Bounds on the lowest ²A₁ and ⁴B₂ levels of LiH₅⁵⁺ (triangle with its midpoints, R = 1.5 bohr)

Three electrons move in the continuum around fixed nuclei: Li, H(1) and H(2) form an equilateral triangle of side 2R, and H(3), H(4) and H(5) are the midpoints of the sides opposite them, in that order, where R = 1.5. In atomic units Ĥ = h₁ + h₂ + h₃ + 1/r₁₂ + 1/r₁₃ + 1/r₂₃, with h = −∇²/2 − 3/r_Li − 1/r_H(1) − 1/r_H(2) − 1/r_H(3) − 1/r_H(4) − 1/r_H(5). Energies omit the nuclear repulsion, 7·1/1.5 + 2·3/1.5 + 2·1/2.598 + 3/2.598 + 1/3 + 2·3/3 ≈ 12.925. The point group is C2v, with Li at (0, 0, 1.30), H(1) at (0, 1.50, −1.30), H(3) at (0, 0, −1.30) and H(4) at (0, −0.75, 0) and the others placed by symmetry. In each of the sectors ²A₁ (totally symmetric) and ⁴B₂ (transforming like y), the levels are E₀ ≤ E₁ ≤ …, with each multiplet counted once. Enclose E₀.

Bounds are rounded outwards (lower ones and ρ down, upper ones up). Percentage gaps come from the printed numbers.

The simplest bound unites the centres. With the hydrogen-like g_A = −∇²/2 − 8/r_A, h = (3/8)g_Li + (1/8)g_H(1) + (1/8)g_H(2) + (1/8)g_H(3) + (1/8)g_H(4) + (1/8)g_H(5), so dropping the repulsion and filling each g's shells gives at least −72 for doublets (1s² 2s) and −48 for quartets (1s 2s 2p). The states of h below −1.36 are counted by the eigenvalues above 1 of its Birman–Schwinger kernel. Expanding that in 1710 Sturmians, with a bound on the rest, shows that eigenvalue number 32 is at most 0.984, so there are only 31: 14×a₁ + 8×b₂ + 6×b₁ + 3×a₂. Gaussian orbitals |i⟩ approximate those, and 2×b₁ + 2×b₂ + 3×a₁ more allow for correlation. Bounds on their residuals prove h ≥ Σ eᵢ|i⟩⟨i| − 1.36(1 − P), where P projects on all 38. These are the main ones used below, with their radius about the centre of charge, their mean inverse distance from each kind of centre (which shows where they sit) and their e:

orbital | √⟨r²⟩ | ⟨1/r_Li⟩ | ⟨1/r_H(1)⟩ | ⟨1/r_H(3)⟩ | ⟨1/r_H(4)⟩ | e
1a₁ | 1.36 | 2.94 | 0.34 | 0.40 | 0.70 | −6.936
2a₁ | 1.17 | 0.75 | 0.56 | 0.89 | 1.06 | −4.799
1b₂ | 1.47 | 0.63 | 0.57 | 0.60 | 0.99 | −3.974
3a₁ | 1.64 | 0.65 | 0.63 | 1.09 | 0.74 | −3.641
1b₁ | 1.6 | 0.76 | 0.40 | 0.49 | 0.68 | −3.425
2b₂ | 1.9 | 0.63 | 0.67 | 0.57 | 0.60 | −3.152
4a₁ | 2.1 | 0.62 | 0.48 | 0.52 | 0.58 | −2.944
5a₁ | 2.3 | 0.64 | 0.53 | 0.52 | 0.50 | −2.700
1a₂ | 2.2 | 0.46 | 0.43 | 0.46 | 0.56 | −2.429
3b₂ | 2.3 | 0.57 | 0.50 | 0.47 | 0.68 | −2.420

Without repulsion a configuration has its bare energy, the sum of its e. Bazley's projection restores part of the repulsion: by Cauchy–Schwarz, 1/r₁₂ is at least the operator that is (Q r₁₂ Q)⁻¹ on a set Q of orbital pairs and 0 elsewhere. One use of it is to split Ĥ into pairs, as half the sum of hᵢ + hⱼ + 2/rᵢⱼ. Each term is then above −10.630 (³A₁) as a triplet and −11.103 (¹A₁) as a singlet. That gives (3/4)(−10.630 − 11.103) ≥ −16.300 for doublets, which have on average 3/2 pairs of each kind, and (3/2)(−10.630) ≥ −15.945 for quartets, whose three pairs are all triplets. With the three projected repulsions kept together, a state with an electron outside P is only known to lie above the other two electrons' bound plus that electron's −1.36. That is a ceiling on the bounds, at −12.361 − 1.36 = −13.721 for doublets and −11.159 − 1.36 = −12.519 for quartets. With all pairs in Q, the sectors with the lowest bounds are:

sector | lowest configuration | bare | configurations | E₀ ≥
²A₁ | (1a₁)² 2a₁ | −6.936 − 6.936 − 4.799 = −18.671 | 5053 | −16.005
²B₂ | (1a₁)² 1b₂ | −6.936 − 6.936 − 3.974 = −17.846 | 4766 | −15.263
²B₁ | (1a₁)² 1b₁ | −6.936 − 6.936 − 3.425 = −17.297 | 4372 | −14.612
²A₂ | (1a₁)² 1a₂ | −6.936 − 6.936 − 2.429 = −16.301 | 4087 | −13.958
⁴B₂ | 1a₁ 2a₁ 1b₂ | −6.936 − 4.799 − 3.974 = −15.709 | 2198 | −14.052
⁴A₁ | 1a₁ 2a₁ 3a₁ | −6.936 − 4.799 − 3.641 = −15.376 | 2212 | −13.747
⁴B₁ | 1a₁ 2a₁ 1b₁ | −6.936 − 4.799 − 3.425 = −15.160 | 2038 | −13.439
⁴A₂ | 1a₁ 1b₂ 1b₁ | −6.936 − 3.974 − 3.425 = −14.335 | 1988 | −12.729

The next bare energies in ²A₁ are (1a₁)² 3a₁ at −17.513, (1a₁)² 4a₁ at −16.816 and (1a₁)² 5a₁ at −16.572. The next bare energies in ⁴B₂ are 1a₁ 2a₁ 2b₂ at −14.887, 1a₁ 1b₂ 3a₁ at −14.551 and 1a₁ 2a₁ 3b₂ at −14.155. With Q limited to pairs of the lowest orbitals (75 s in all), the ceiling and the first two levels' bounds are:

orbitals | ²A₁ ceiling | E₀ ≥ | E₁ ≥ | ⁴B₂ ceiling | E₀ ≥ | E₁ ≥
2 | −13.881 | −16.213 | −16.163 | −12.560 | −15.175 | −14.553
3 | −13.880 | −16.211 | −16.162 | −12.560 | −14.353 | −14.144
4 | −13.869 | −16.183 | −15.454 | −12.538 | −14.331 | −14.128
6 | −13.865 | −16.178 | −15.450 | −12.538 | −14.113 | −13.599
9 | −13.837 | −16.147 | −15.098 | −12.533 | −14.093 | −13.594
13 | −13.831 | −16.134 | −15.068 | −12.530 | −14.081 | −13.331
31 | −13.811 | −16.108 | −15.030 | −12.525 | −14.066 | −13.299
34 | −13.792 | −16.085 | −15.008 | −12.524 | −14.062 | −13.290
38 | −13.721 | −16.005 | −14.923 | −12.519 | −14.052 | −13.276

For a normalized ψ of K symmetrized correlated Gaussians, λ = ⟨Ĥ⟩ is an upper bound and r = (Ĥ − λ)ψ is the residual. If λ < ρ ≤ E₁, then (Ĥ − E₀)(Ĥ − ρ) ≥ 0, which gives Temple's E₀ ≥ λ − ‖r‖²/(ρ − λ). Even with half its kinetic energy, h is certified to stay above −14. So with T the electrons' kinetic energy and any s > 0, Ĥ + c ≥ (T + s)/2 for c = 42 + s/2. Dividing the product by Ĥ + c discounts the residual's short wavelengths, and gives the weighted bound E₀ ≥ λ − μ(ρ + c)/(ρ − λ) for a certified μ ≥ 2⟨r|(T + s)⁻¹|r⟩. Both norms are rounded up far enough to cover the rounding of λ.

²A₁ has ρ = −14.923, s = 10 and c = 47:

K | λ | ‖r‖² | μ | Temple's bound | weighted bound | seconds
2 | −15.516 | 36.7 | 0.427 | −77.5 | −38.614 | 0.3
4 | −15.660 | 26.0 | 0.201 | −51.0 | −24.409 | 0.6
8 | −15.749 | 15.0 | 0.0901 | −34.0 | −19.248 | 1.3
16 | −15.793 | 13.9 | 0.0477 | −31.8 | −17.552 | 3.6
32 | −15.812 | 9.65 | 0.0179 | −26.7 | −16.458 | 12
64 | −15.820 | 4.80 | 0.00572 | −21.18 | −16.025 | 42
128 | −15.8224 | 2.43 | 0.00167 | −18.53 | −15.8820 | 150

In the last row ρ − λ = 0.8994, so the weighted bound subtracts 0.00167·32.077/0.8994 ≤ 0.0596.

⁴B₂ has ρ = −13.276, s = 10 and c = 47:

K | λ | ‖r‖² | μ | Temple's bound | weighted bound | seconds
2 | −13.678 | 25.5 | 0.389 | −77.2 | −46.312 | 0.2
4 | −13.836 | 19.1 | 0.170 | −48.0 | −24.074 | 0.6
8 | −13.929 | 14.0 | 0.0984 | −35.4 | −19.011 | 1.4
16 | −13.977 | 9.11 | 0.0486 | −27.0 | −16.316 | 4.6
32 | −14.001 | 5.88 | 0.0214 | −22.12 | −14.997 | 14
64 | −14.010 | 4.05 | 0.00705 | −19.53 | −14.334 | 43
128 | −14.013 | 2.16 | 0.00223 | −16.95 | −14.116 | 160

In the last row ρ − λ = 0.737, so the weighted bound subtracts 0.00223·33.724/0.737 ≤ 0.103.

Here are the lower bounds together. In brackets is each one's gap to the best upper bound, relative to the ionization energy (the ion's ground energy, from a separate trial function, less this level's upper bound: −12.211 + 15.822 = 3.611 for ²A₁) and the mean electron repulsion (1.567 for ⁴B₂).

method | ²A₁ | ⁴B₂
united centres | −72 (1556%) | −48 (2169%)
bare | −18.671 (79%) | −15.709 (108%)
pairs | −16.300 (13%) | −15.945 (123%)
Bazley, 38 orbitals | −16.005 (5.1%) | −14.052 (2.5%)
Temple | −18.53 (75%) | −16.95 (187%)
weighted | −15.8820 (1.7%) | −14.116 (6.6%)
E₀ ∈ | [−15.8820, −15.8224] | [−14.052, −14.013]

⁴B₂ − ²A₁ is in [1.7704, 1.8690], and the first row whose bound on ⁴B₂ proves that order is "bare". Adding at least 12.924 for the centres puts ²A₁ above −2.958, at least 4.764 above separated ground-state Li⁺ + H + H⁺ + H⁺ + H⁺ + H⁺ (at most −(3 − 5/16)² − 1/2 ≤ −7.722, by a screened 1s² trial function). Adding at least 12.924 for the centres puts ⁴B₂ above −1.128, at least 4.372 above separated ground-state Li²⁺ + H + H + H⁺ + H⁺ + H⁺ (−9/2 − 1/2 − 1/2 = −5.5). The lowest doublet is ²A₁, as the same methods give ²B₂ ≥ −15.263, ²B₁ ≥ −14.612 and ²A₂ ≥ −13.958. The lowest quartet is ⁴B₂, as the same methods give ⁴A₁ ≥ −13.747, ⁴B₁ ≥ −13.439 and ⁴A₂ ≥ −12.729. The last trial functions have these means, which are not bounds (Σ runs over the electrons or their pairs, and equivalent centres are averaged):

state | kinetic energy | r₁₂ | Σ1/rᵢⱼ | Σ1/r_Li | Σ1/r_H(1) | Σ1/r_H(3) | Σ1/r_H(4)
²A₁ | 8.229 | 1.78 | 2.553 | 5.796 | 1.335 | 1.904 | 2.322
⁴B₂ | 6.985 | 2.18 | 1.567 | 4.095 | 1.611 | 1.982 | 2.538